Building the Kantorovich potential of five dipoles on 10 sites of a square lattice

A finite lattice model has five dipoles, at most one per site. The sites are A (1,0), B (3,0), C (2,1), D (3,1), E (0,2), F (1,2), G (2,2), H (3,2), J (1,3), K (2,3):

    A   B
      C D
  E F G H
    J K

The dipolar pair energy 216/r³ is rounded to w = 216, 76, 27, 19, 10, 8, 7, 5 at squared distances r² = 1, 2, 4, 5, 8, 9, 10, 13. The mean occupations are ρ = A 0.2, B 0.5, C 0.7, D 0.9, E 0.1, F 0.3, G 0.7, H 0.9, J 0.2, K 0.5. A plan is a mixture of configurations (lists of occupied sites) with these means, and V is the least mean repulsion of any plan. No quantum state with these occupations has less.

The pair energies are
   B  C   D  E   F   G   H   J   K
A 27 76  19 19  27  19  10   8   7
B    76 216  5  10  19  27   5   7
C       216 19  76 216  76  19  27
D            7  19  76 216  10  19
E              216  27   8  76  19
F                  216  27 216  76
G                      216  76 216
H                           19  76
J                              216

Given any potential u on the sites, call a configuration's repulsion minus its sum of u its net energy. If c is the lowest of the 252 net energies, averaging gives V ≥ c + Σ u_i ρ_i. Start from the Hartree potential Σ_{j≠i} w_ij ρ_j, rounded: u = A 121, B 299, C 509, D 529, E 142, F 359, G 618, H 465, J 277, K 328. The lowest is BCFHK, with c = 478 − 299 − 509 − 359 − 465 − 328 = −1482, so V ≥ −1482 + 2198.5 = 716.5.

If every lowest configuration has at most k dipoles in a set S, but ρ(S) > k, raising u on S by δ gains δ(ρ(S) − k), until a fuller configuration ties. Each step scans many sets for an S with a large gain. It lists the configurations that are lowest, then one that ties with them soonest and its present net energy.
1. S = DGHK has ρ = 3 but gets 2 from BCFHK. CDFHK has 3 there, at 828 − 509 − 529 − 359 − 465 − 328 = −1362, so δ = 120. Now u = (121, 299, 509, 649, 142, 359, 738, 585, 277, 448), c = −1722, V ≥ 836.5.
2. S = BCDG has ρ = 2.8 but gets 2 from BCFHK, CDFHK. BDGHJ has 3 there, at 880 − 299 − 649 − 738 − 585 − 277 = −1668, so δ = 54. Now u = (121, 353, 563, 703, 142, 359, 792, 585, 277, 448), c = −1830, V ≥ 879.7.
3. S = ABCDH has ρ = 3.2 but gets 3 from BCFHK, BDGHJ, CDFHK. ABDGH has 4 there, at 845 − 121 − 353 − 703 − 792 − 585 = −1709, so δ = 121. Now u = (242, 474, 684, 824, 142, 359, 792, 706, 277, 448), c = −2193, V ≥ 903.9.
4. S = CDEG has ρ = 2.4 but gets at most 2 from ABDGH, BCFHK, BDGHJ, CDFHK. CDGHJ has 3 there, at 1140 − 684 − 824 − 792 − 706 − 277 = −2143, so δ = 50. Now u = (242, 474, 734, 874, 192, 359, 842, 706, 277, 448), c = −2293, V ≥ 923.9.
5. S = EGHK has ρ = 2.2 but gets 2 from ABDGH, BDGHJ, CDFHK, CDGHJ. BDEGH has 3 there, at 817 − 474 − 874 − 192 − 842 − 706 = −2271, so δ = 22. Now u = (242, 474, 734, 874, 214, 359, 864, 728, 277, 470), c = −2337, V ≥ 928.3.
6. S = BCGHK has ρ = 3.3 but gets 3 from ABDGH, BDEGH, BDGHJ, CDEGH, CDEHK, CDFHK, CDGHJ. BCDGK has 4 there, at 1088 − 474 − 734 − 874 − 864 − 470 = −2328, so δ = 9. Now u = (242, 483, 743, 874, 214, 359, 873, 737, 277, 479), c = −2364, V ≥ 931.
7. S = GHK has ρ = 2.1 but gets 2 from ABDGH, BCDGK, BCGHJ, BDEGH, BDGHJ, CDEGH, CDEHK, CDFHK, CDGHJ. BCGHK has 3 there, at 956 − 483 − 743 − 873 − 737 − 479 = −2359, so δ = 5. Now u = (242, 483, 743, 874, 214, 359, 878, 742, 277, 484), c = −2374, V ≥ 931.5.

The lowest configurations can now be mixed into ρ, and such a plan attains the bound:
probability | configuration | repulsion | sum of u
0.3 | CDFHK | 216 + 76 + 76 + 27 + 19 + 216 + 19 + 27 + 76 + 76 = 828 | 3202
0.2 | ABDGH | 27 + 19 + 19 + 10 + 216 + 19 + 27 + 76 + 216 + 216 = 845 | 3219
0.1 | BCDGK | 76 + 216 + 19 + 7 + 216 + 216 + 27 + 76 + 19 + 216 = 1088 | 3462
0.1 | BCGHK | 76 + 19 + 27 + 7 + 216 + 76 + 27 + 216 + 216 + 76 = 956 | 3330
0.1 | BDGHJ | 216 + 19 + 27 + 5 + 76 + 216 + 10 + 216 + 76 + 19 = 880 | 3254
0.1 | CDEGH | 216 + 19 + 216 + 76 + 7 + 76 + 216 + 27 + 8 + 216 = 1077 | 3451
0.1 | CDGHJ | 216 + 216 + 76 + 19 + 76 + 216 + 10 + 216 + 76 + 19 = 1140 | 3514
Hence V = 0.3·828 + 0.2·845 + 0.1·1088 + 0.1·956 + 0.1·880 + 0.1·1077 + 0.1·1140 = 931.5, which is 167.6 below the mean field, Σ_{i<j} w_ij ρ_i ρ_j = 1099.1. Relative to that 167.6, the gap was 128% initially, 31% after step 2, 4.5% after step 4 and 0.30% after step 6.

A state with this density exceeds V by its mean net energy above c. The next configurations are BDGHK (1 above), BCEGH (3 above), BCDHK (4 above), CDGHK (7 above), BCDGH (8 above) and CDEGK (23 above). So any state with this density, quantum or classical, whose repulsion is at most 931.6 has at least 90% of its probability on the ten lowest ones.